The anatomy of a DQG certificate for singlet VF₃, (6e, 8o)

The model geometry, chosen for the singlet, is planar D3h, with these bond lengths in Å: each V–F 1.72. H is the Coulomb Hamiltonian of 6 electrons in the 8 natural orbitals of a ¹B₁ CASSCF/def2-SVP solution, with 22 inner orbitals (11 a₁, 1 a₂, 4 b₁, 6 b₂) kept full. This finite model is defined by its integrals in double precision, and its lower bounds say nothing about the continuum.

Orbitals (C2v labels; main atomic weights; outer means beyond the valence shells):
1 (a₁): on F1; F1 2p 82%, V 3d 10%
2 (b₂): F1 2p
3 (a₁), 4 (b₁): V 3d
5 (a₁): partly outer F1 p
6 (b₂): outer F1 p
7 (a₁), 8 (a₂): outer F1 d

The determinant Φ with occupations |22200000⟩ lies at −1240.9257 hartree. E is H's lowest singlet eigenvalue, in millihartree (mEh) from there, and −E will be called the correlation energy. Which spin and symmetry blocks of the D, Q and G conditions carry the lower bound, and which squares hold its slack?

Energy bounds are rounded outwards (lower ones down, upper ones up). The gaps and percentages that follow come from the printed numbers, except the channels' shares in Φ and Ψ, which are rounded to add up to 100%.

⟨H⟩ is linear in the one- and two-electron density matrices (the moments), so its minimum under conditions that every state obeys is a lower bound, here certified in interval arithmetic. The minimizing moments are called the optimum. With annihilators a, occupations n = a†a and their total N, ⟨B†B⟩ ≥ 0 for any linear combination B of monomials aa (D), a†a† (Q) or a†a (G). For aaa (T1) or a†aa (T2), the three-electron terms cancel in ⟨B†B + BB†⟩ ≥ 0. T2′ is ⟨B†B + CC†⟩ ≥ 0, where C is of type a†aa and B adds single annihilators to it. The moments are spin-invariant, and obey the sum rules ⟨X(N − 6)⟩ = ⟨XS_z⟩ = 0 for X = 1 or a†a. So the 6 electrons form 6 singlet and 9 triplet pairs, and the 10 holes 15 and 30. The singlet operators are P(p,q) = (a_p↑a_q↓ + a_q↑a_p↓)/√2, P(p,p) = a_p↑a_p↓ and C(p,q) = (a†_p↑a_q↑ + a†_p↓a_q↓)/√2, and the triplets are represented by R(p,q) = a_p↑a_q↑ and M(p,q) = a†_p↑a_q↓. Each condition thus splits into a singlet and a triplet channel, which are matrices with a row for each operator.

Full CI (280 ¹B₁ functions) gives a state Ψ with the leading weights |22110000⟩ 0.981, |11111100⟩ 0.0083, |02112000⟩ 0.0049, |20110200⟩ 0.0046, |20110020⟩ 0.00044, |20110002⟩ 0.00027 and occupations 1.981, 1.980, 1.000, 1.000, 0.019, 0.018, 0.001, 0.001. By symmetry Φ has no weight in it, so the correlation energy here includes a change of configuration. Another singlet lies at most about 0.49 mEh higher, so an optimum may resemble a mixture of states more than Ψ. Ψ proves E ≤ −71.8404 and is numerically exact, so a lower bound's gap to that is its own slack. DQG gives E ≥ −74.81 in 0.1 s, a gap of 2.9696 mEh, or 4.1% of the correlation energy.

The multipliers found write H − L = Σ w B†B, with L the bound and w ≥ 0 in mEh, up to the sum rules and the spin average. So in Φ the squares add up to −L = 74.81 mEh. These are the largest, with the leading terms of each normalized B (all such details are uncertified).
block | terms of B that annihilate Φ | its other terms | w | ⟨B†B⟩ in Φ | product
G singlet A₁ | 0.64 C(1,5) − 0.51 C(2,6) + 0.32 C(4,4) + … | 0.32 C(3,3) − 0.17 C(1,1) − 0.15 C(2,2) − 0.10 C(6,2) + 0.09 C(5,1) | 2085 | 0.018 | 37.5
Q singlet A₁ | 0.85 P†(3,3) + 0.14 P†(1,5) + … | 0.49 P†(4,4) + … | 26.4 | 0.24 | 6.34
G triplet A₁ | 0.68 M(1,5) − 0.64 M(2,6) + 0.27 M(8,8) + … | −0.06 M(5,1) + 0.06 M(6,2) | 864 | 0.0067 | 5.79
D singlet A₁ | 0.53 P(5,7) + 0.52 P(4,4) + 0.34 P(5,5) + … | 0.38 P(3,3) + … | 31.6 | 0.14 | 4.42
That is 72% of the sum.

In Ψ they add up to the gap, and the bound would be exact if every B annihilated Ψ. These are the largest there.
block | terms of B that annihilate Φ | its other terms | w | ⟨B†B⟩ in Ψ | product
G singlet A₁ | 0.64 C(1,5) − 0.51 C(2,6) + 0.32 C(4,4) + … | 0.32 C(3,3) − 0.17 C(1,1) − 0.15 C(2,2) − 0.10 C(6,2) + 0.09 C(5,1) | 2085 | 0.00023 | 0.480
G singlet A₁ | 0.45 C(4,4) + 0.41 C(2,6) − 0.32 C(1,5) + … | 0.42 C(3,3) − 0.31 C(2,2) − 0.13 C(1,1) + … | 555 | 0.00079 | 0.438
D triplet A₁ | 0.73 R(1,7) − 0.51 R(2,6) − 0.42 R(1,5) + … | none above 0.01 | 613 | 0.00029 | 0.178
G triplet A₁ | 0.92 M(7,7) − 0.18 M(6,6) − 0.17 M(2,2) + … | none above 0.01 | 3059 | 0.000044 | 0.135
That is 41% of the sum.

Each channel's share of those two sums, over all its squares before rounding, and the bound without it:
channel | rows | in Φ | in Ψ | E ≥ without it | factor on the gap
D singlet | 36 | 16% | 15% | −81.91 | ×3.39
D triplet | 28 | < 1% | 14% | −75.97 | ×1.39
Q singlet | 36 | 14% | 3% | −76.41 | ×1.54
Q triplet | 28 | < 1% | < 1% | −74.83 | ×1.01
G singlet | 64 | 58% | 52% | −269.2 | ×66.5
G triplet | 64 | 12% | 16% | −78.52 | ×2.25

Without the G singlet, the optimum violates G, for example on orbitals 2 [F1 2p], 3 [V 3d] and 6 [outer F1 p]. Take B₁ = a†₃↑a₂↑, B₂ = a†₃↓a₂↓ and B₃ = a†₃↑a₆↑.
rounded mean of | Ψ | optimum
B₁†B₁ = n₂↑(1−n₃↑) = n₂↑ − n₂↑n₃↑ | 0.495 | 0.341
B₂†B₂ = n₂↓(1−n₃↓) = n₂↓ − n₂↓n₃↓ | 0.495 | 0.341
B₃†B₃ = (1−n₃↑)n₆↑ = n₆↑ − n₃↑n₆↑ | 0.005 | 0.109
B₁†B₂ = a†₂↑a₃↑a†₃↓a₂↓ = −a†₂↑a†₃↓a₃↑a₂↓ | 0.000 | 0.073
B₁†B₃ = (1 − n₃↑)a†₂↑a₆↑ | 0.000 | −0.216
B₂†B₃ = a†₂↓a₃↓a†₃↑a₆↑ = a†₂↓a†₃↑a₆↑a₃↓ | 0.001 | −0.202
For B = B₁ + B₂ + 2B₃, the last column gives ⟨B†B⟩ = 0.341 + 0.341 + 4×0.109 + 2×0.073 − 4×0.216 − 4×0.202 = −0.408, against 1.014 in Ψ.

Without the D singlet, the optimum violates D, for example on orbitals 4 [V 3d] and 6 [outer F1 p]. Take B₁ = a₄↓a₄↑ and B₂ = a₆↓a₆↑.
rounded mean of | Ψ | optimum
B₁†B₁ = n₄↑n₄↓ | 0.000 | 0.024
B₂†B₂ = n₆↑n₆↓ | 0.005 | 0.004
B₁†B₂ = a†₄↑a†₄↓a₆↓a₆↑ | 0.000 | −0.054
In the last column the cross term's size exceeds the Cauchy–Schwarz limit √(0.024×0.004) = 0.010. For B = B₁ + B₂, ⟨B†B⟩ = 0.024 + 0.004 − 2×0.054 = −0.080, against 0.005 in Ψ.

Without the G triplet, the optimum violates G, for example on orbitals 3, 4 [V 3d]. Take B₁ = a†₄↑a₄↓ and B₂ = a†₃↑a₃↓.
rounded mean of | Ψ | optimum
B₁†B₁ = (1−n₄↑)n₄↓ = n₄↓ − n₄↑n₄↓ | 0.5000 | 0.4068
B₂†B₂ = (1−n₃↑)n₃↓ = n₃↓ − n₃↑n₃↓ | 0.4999 | 0.4063
B₁†B₂ = a†₄↓a₄↑a†₃↑a₃↓ = a†₃↑a†₄↓a₄↑a₃↓ | −0.4999 | −0.4083
In the last column the cross term's size exceeds the Cauchy–Schwarz limit √(0.4068×0.4063) = 0.4065. For B = B₁ + B₂, ⟨B†B⟩ = 0.4068 + 0.4063 − 2×0.4083 = −0.0035, against 0.0001 in Ψ.

Without the Q singlet, the optimum violates Q, for example on orbitals 1 [on F1] and 3, 4 [V 3d]. Take B₁ = a†₄↑a†₄↓, B₂ = a†₃↑a†₃↓ and B₃ = a†₁↑a†₁↓.
rounded mean of | Ψ | optimum
B₁†B₁ = (1−n₄↑)(1−n₄↓) = 1 − n₄↑ − n₄↓ + n₄↑n₄↓ | 0.000 | 0.253
B₂†B₂ = (1−n₃↑)(1−n₃↓) = 1 − n₃↑ − n₃↓ + n₃↑n₃↓ | 0.000 | 0.089
B₃†B₃ = (1−n₁↑)(1−n₁↓) = 1 − n₁↑ − n₁↓ + n₁↑n₁↓ | 0.005 | 0.004
B₁†B₂ = a₄↓a₄↑a†₃↑a†₃↓ = a†₃↑a†₃↓a₄↓a₄↑ | 0.000 | −0.147
B₁†B₃ = a₄↓a₄↑a†₁↑a†₁↓ = a†₁↑a†₁↓a₄↓a₄↑ | 0.000 | −0.048
B₂†B₃ = a₃↓a₃↑a†₁↑a†₁↓ = a†₁↑a†₁↓a₃↓a₃↑ | 0.000 | −0.034
For B = B₁ + B₂ + B₃, the last column gives ⟨B†B⟩ = 0.253 + 0.089 + 0.004 − 2×0.147 − 2×0.048 − 2×0.034 = −0.112, against 0.005 in Ψ.

Without the D triplet, the optimum violates D, for example on orbitals 1 [on F1] and 5 [partly outer F1 p]. For B = a₅↑a₁↑, B†B = n₁↑n₅↑ has the mean 0.0003 in Ψ, but −0.0003 in that optimum.

Dropping a single symmetry block of G gives these lower bounds, and factors on the gap.
symmetry | rows | singlet | triplet
A₁ | 22 | −245.4 (×58.4) | −77.98 (×2.07)
A₂ | 12 | −74.81 (×1.00) | −74.81 (×1.00)
B₁ | 12 | −75.38 (×1.19) | −74.92 (×1.04)
B₂ | 18 | −78.00 (×2.07) | −75.02 (×1.07)

Adding three-index channels to DQG, one at a time:
added | rows | E ≥ | gap closed | seconds
T1 doublet | 168 | −73.370 | 48% | 0.3
T1 quartet | 56 | −74.29 | 18% | 0.2
T2′ doublet | 520 | −71.9608 | 96% | 1.4
T2′ quartet | 224 | −72.815 | 67% | 0.3
all four | 968 | −71.9604 | 96% | 1.9